Diffusion coefficient of an exclusion process with neighbour-dependent hopping

Each site of an infinite chain is empty (0) or holds a particle (1). Strings of adjacent sites change at these rates:
0100 ⇌ 0010: 4 both ways
0101 ⇌ 0011: 1 both ways
1100 ⇌ 1010: 1 both ways
1101 ⇌ 1011: 4 both ways
In equilibrium the sites are independent, and 0, 1 have probabilities 1/3, 2/3. Particles are conserved, so there is no gap: if nothing else is conserved, hydrodynamics predicts that a wave of small wave number k relaxes at the rate Dk². Bound the Green–Kubo coefficient D.

Bounds are rounded outwards (lower ones down, upper ones up). Percentages come from the printed bounds, and the one after “at least” is rounded down.

The density is 2/3, and the particle number's variance per site is χ = 2/9. By the Varadhan–Spohn formula, Dχ is the infimum of ΣPc(d + δG)². The sum is over the forward moves, of probability P, rate c and particle displacement d, and δG is the change in any weighted count G of local patterns. G = 0 gives Dχ ≤ (2/81)(4) + (4/81) + (4/81) + (8/81)(4) = 16/27, so D ≤ 8/3.

Upper bounds. Let N count a pattern, with * for any site. Scaling one count optimally removes b²/A, where b = ΣPc·d·δG and A = ΣPc·δG². For G = N(1*11) − N(11*1), the flux Pc splits by (d, δG) as (1, −1): 320/6561, (1, 0): 848/2187, (1, 1): 32/243, (1, 2): 160/6561. The distinct gains from a pattern of up to 4 sites that contains no 0, alone or less its mirror image:
G | b | A | D ≤
N(1*11) | 16/243 | 176/729 | 2.586
N(1*11) − N(11*1) | 32/243 | 608/2187 | 2.386

Lower bounds. Take other reversible rates a, of either sign, on the same moves, such that forward minus backward rates in a window equal h(window less its last site) − h(window less its first). Then ΣPa·δG = 0 for every G, and Cauchy–Schwarz gives Dχ ≥ (ΣPad)²/Σ(Pa²/c).
With each rule padded to 4 sites, take a = 1 for 0101→0011, 1 for 1100→1010, 2 for 1101→1011, and otherwise 0. Then h = [*11] − [1*1] + [11*], where brackets test a pattern. So Dχ ≥ (8/27)²/(16/81), and D ≥ 2.
With each rule padded to 6 sites, take a = 7 for 001000→000100, 4 for 001001→000101, 4 for 101000→100100, 1 for 101001→100101, 6 for 001010→000110, 8 for 001011→000111, 3 for 101010→100110, 5 for 101011→100111, 6 for 011000→010100, 3 for 011001→010101, 8 for 111000→110100, 5 for 111001→110101, 10 for 011010→010110, 12 for 011011→010111, 12 for 111010→110110, 14 for 111011→110111. Then h = 7[**1**] − 3[**1*1] − [**11*] + 5[**111] + 3[*1**1] − 2[*1*1*] − 5[*1*11] − [*11**] + 5[*111*] + 3[1**1*] − 3[1*1**] − 5[11*1*] + 5[111**]. So Dχ ≥ (50/27)²/(10469/1458), and D ≥ 2.149.

Optimizing over all patterns, or all such rates, within a window:
sites | independent choices of a | D ≥ | D ≤ | seconds
2 | – | – | 2.667 | <0.01
3 | – | – | 2.667 | <0.01
4 | 2 | 2.000 | 2.386 | <0.01
5 | – | – | 2.346 | 0.01
6 | 4 | 2.150 | 2.324 | 0.04
7 | – | – | 2.316 | 0.2
8 | 10 | 2.255 | 2.313 | 0.9
10 | 32 | 2.283 | – | 1

So 2.283 ≤ D ≤ 2.313, a width of 1.3% of the upper bound. The uncorrelated estimate G = 0 is too high by at least 15%. With the same rates at other densities (a on 8 sites, G on 7):
density | bound from G = 0 | D ≥ | D ≤
2/11 | 3.108 | 2.937 | 2.959
2/5 | 2.560 | 2.069 | 2.145
6/7 | 3.266 | 3.153 | 3.167
18/19 | 3.701 | 3.683 | 3.686